Weighted Anderson clusters for the spin-1 Heisenberg orthogonal-dimer chain

Each cell n ∈ ℤ has spins aₙ, bₙ, cₙ and dₙ of length 1 (ħ = 1), and

H = Σₙ [aₙ·bₙ + aₙ·cₙ + bₙ·dₙ + cₙ·dₙ + 2 (bₙ·cₙ + dₙ·aₙ₊₁)].

Bound the ground-state energy per cell, e, by sharing each coupling among its copies in a finite cluster, equally and then optimally.

Gaps come from the printed, rounded bounds.

If the translates of K add up to H, then e is at least K's lowest level. All bounds are verified and rounded outwards. On the consecutive sites a₁, b₁, c₁, d₁, a₂ (written a₁…a₂), equal shares give

K = a₁·b₁ + a₁·c₁ + b₁·d₁ + c₁·d₁ + 2 (b₁·c₁ + d₁·a₂).

The lowest sectors of K begin at −8.459 for total spin 0 (6 multiplets), −8 for 1 (15), −6 for 2 (15) and −2.814 for 3 (10). The lowest is a root of λ³ + 14λ² + 49λ + 18. So e ≥ −8.459.

On a₁…b₂, equal shares give

K = (1/2) (a₁·b₁ + a₂·b₂) + a₁·c₁ + b₁·d₁ + c₁·d₁ + 2 (b₁·c₁ + d₁·a₂).

The lowest sectors of K begin at −8.579 for total spin 0 (15 multiplets), −8.605 for 1 (36), −8.438 for 2 (40) and −6.175 for 3 (29). So e ≥ −8.605.

The lowest multiplet has ⟨a₁·b₁⟩ = 0.60 and ⟨a₂·b₂⟩ = −0.98. To first order, moving part of a positive coupling to a copy with a higher mean raises the level. Optimizing and rounding gives

K = 0.75 a₁·b₁ + 0.25 a₂·b₂ + a₁·c₁ + b₁·d₁ + c₁·d₁ + 2 b₁·c₁ + 2 d₁·a₂.

The lowest sectors of K begin at −8.194 for total spin 0, −8.3301 for 1, −8.143 for 2 and −6.052 for 3. So e ≥ −8.331. This cluster's −8.328 in the table below uses the shares before rounding.

Matrix-product states of bond dimension χ give e ≤ −7.229 (χ = 2) and −7.999999 (χ = 4 to 48). For 5 of the 6 clusters tried, picked by their results, the table has the lower bound with equal shares, that level's total spin, and the bound with optimized shares. A gap is the distance to −7.999999 as a fraction of |e| ≈ 7.999999.

cluster | spins | states | equal shares | total spin | gap | optimized | gap | time
a₁…a₂ | 5 | 243 | −8.459 | 0 | 5.7% | −8.459 | 5.7% | 0.01 s
a₁…b₂ | 6 | 729 | −8.605 | 1 | 7.6% | −8.328 | 4.1% | 0.05 s
b₁…c₂ | 6 | 729 | −8 | degenerate | < 0.001% | −8 | < 0.001% | 0.03 s
c₁…d₂ | 6 | 729 | −8.605 | 1 | 7.6% | −8.328 | 4.1% | 0.03 s
d₁…a₃ | 6 | 729 | −8 | 0 | < 0.001% | −8 | < 0.001% | 0.02 s

So −8 ≤ e ≤ −7.999999. The lower bound comes from the row b₁…c₂, by a separate certificate that is not printed.

The best trial state, averaged over n, has ⟨aₙ·bₙ⟩ = 0.000, ⟨aₙ·cₙ⟩ = 0.000, ⟨bₙ·dₙ⟩ = 0.000, ⟨cₙ·dₙ⟩ = 0.000, ⟨bₙ·cₙ⟩ = −2.000 and ⟨dₙ·aₙ₊₁⟩ = −2.000 (uncertified).

With coupling J on bₙ·cₙ and dₙ·aₙ₊₁, the cluster a₁…b₂ has these rounded best shares. The upper bounds use χ ≤ 16.

J | equal-share bound | shares of aₙ·bₙ | e ≥ | e ≤
0.5 | −5.997 | 1, 0 | −5.771 | −5.634
1 | −6.082 | 1, 0 | −5.871 | −5.516
3 | −12.294 | 1, 0 | −12 | −11.999999
4 | −16.200 | 1, 0 | −16 | −15.999999